Temple's inequality by Wick ordering in two dimensions

(a) A particle in two dimensions has H = −∇² + V with V = 2x⁴ + x²y²/2 + y⁴/4 + xy + y² (ħ²/2m = 1). E₀ is its lowest energy. Enclose E₀ from the mean and variance of H in a Gaussian.
(b) As in (a), with V = 2x⁴ + x²y²/2 + y⁴ + xy + y².

Bounds are rounded outwards (lower ones down, upper ones up), and energy variances are rounded up. Gaps and percentages come from the rounded numbers as printed.

(a) The ground state is unchanged by every reversal of coordinates that keeps V; let E₁ be the next such level. With V₀ = 9x²/4 + 9y²/4,
  V − V₀ = 2(x² − 9/16)² + (1/4)(y² − 5/2)² + (1/2)(xy + 1)² − 345/128
V₀'s first such excited state is the one that grows as x² times its Gaussian, at 3/2 + 3/2 + 3 + 3 = 9, so E₁ ≥ 9 − 345/128 > 63/10 = ρ. If E₁ ≥ ρ, then (H − E₀)(H − ρ) ≥ 0, so a state of mean energy η < ρ and variance σ² gives Temple's bounds η − σ²/(ρ − η) ≤ E₀ ≤ η.

If a Gaussian φ² gives x the variance α, the Wick powers :x²: = x² − α, :x³: = x³ − 3αx and :x⁴: = x⁴ − 6αx² + 3α² are orthogonal, with ⟨(:xⁿ:)²⟩ = n!αⁿ. Mixed powers are their products. In them, the constant term of Hφ/φ is η and the rest gives σ².

Take φ = e^(−x² − y²/2), with variances (1/4, 1/2). Then
  Hφ/φ = 2x⁴ + x²y²/2 + y⁴/4 − 4x² + xy + 3
    = 2:x⁴: + (1/2):x²y²: + (1/4):y⁴: − (3/4):x²: + :xy: + (7/8):y²: + 21/8
  σ² = 2²(3/32) + (1/2)²(1/16) + (1/4)²(3/2) + (3/4)²(1/8) + (1/8) + (7/8)²(1/2) ≤ 1.07
with 36% of that from :y²:. So η = 21/8 and E₀ ≥ 21/8 − 1.07/(63/10 − 21/8) = 13723/5880 > 2.333.

Take φ = e^(−x² − 3y²/4), with variances (1/4, 1/3). Then
  Hφ/φ = 2x⁴ + x²y²/2 + y⁴/4 − 4x² + xy − 5y²/4 + 7/2
    = 2:x⁴: + (1/2):x²y²: + (1/4):y⁴: − (5/6):x²: + :xy: − (5/8):y²: + 31/12
  σ² = 2²(3/32) + (1/2)²(1/36) + (1/4)²(8/27) + (5/6)²(1/8) + (1/12) + (5/8)²(2/9) ≤ 0.658
with 57% of that from :x⁴:. So η = 31/12 and E₀ ≥ 31/12 − 0.658/(63/10 − 31/12) > 2.406.

So 2.406 ≤ E₀ ≤ 2.584, a gap of 7.1% of the zero-point energy (2.52). Numerically (uncertified) E₀ ≈ 2.5159. On the same scale the lower bounds 2.333 and 2.406 miss it by 7.3% and 4.4%, and the upper bounds 2.625 and 2.584 by 4.3% and 2.7%.

(b) With V₀ = 4x² + 4y²,
  V − V₀ = 2(x² − 1)² + (y² − 3/2)² + (1/2)(xy + 1)² − 19/4
V₀'s first such excited state is the one that grows as x² times its Gaussian, at 2 + 2 + 4 + 4 = 12, so E₁ ≥ 12 − 19/4 = 29/4 = ρ.

Take φ = e^(−x² − y²), with variances (1/4, 1/4). Then
  Hφ/φ = 2x⁴ + x²y²/2 + y⁴ − 4x² + xy − 3y² + 4
    = 2:x⁴: + (1/2):x²y²: + :y⁴: − (7/8):x²: + :xy: − (11/8):y²: + 91/32
  σ² = 2²(3/32) + (1/2)²(1/64) + (3/32) + (7/8)²(1/8) + (1/16) + (11/8)²(1/8) ≤ 0.868
with 43% of that from :x⁴:. So η = 91/32 and E₀ ≥ 91/32 − 0.868/(29/4 − 91/32) > 2.646.

So 2.646 ≤ E₀ ≤ 2.844, a gap of 7.1% of the zero-point energy (2.77). Numerically (uncertified) E₀ ≈ 2.7591. On the same scale the lower bound misses it by 4.1%, and the upper by 3.1%.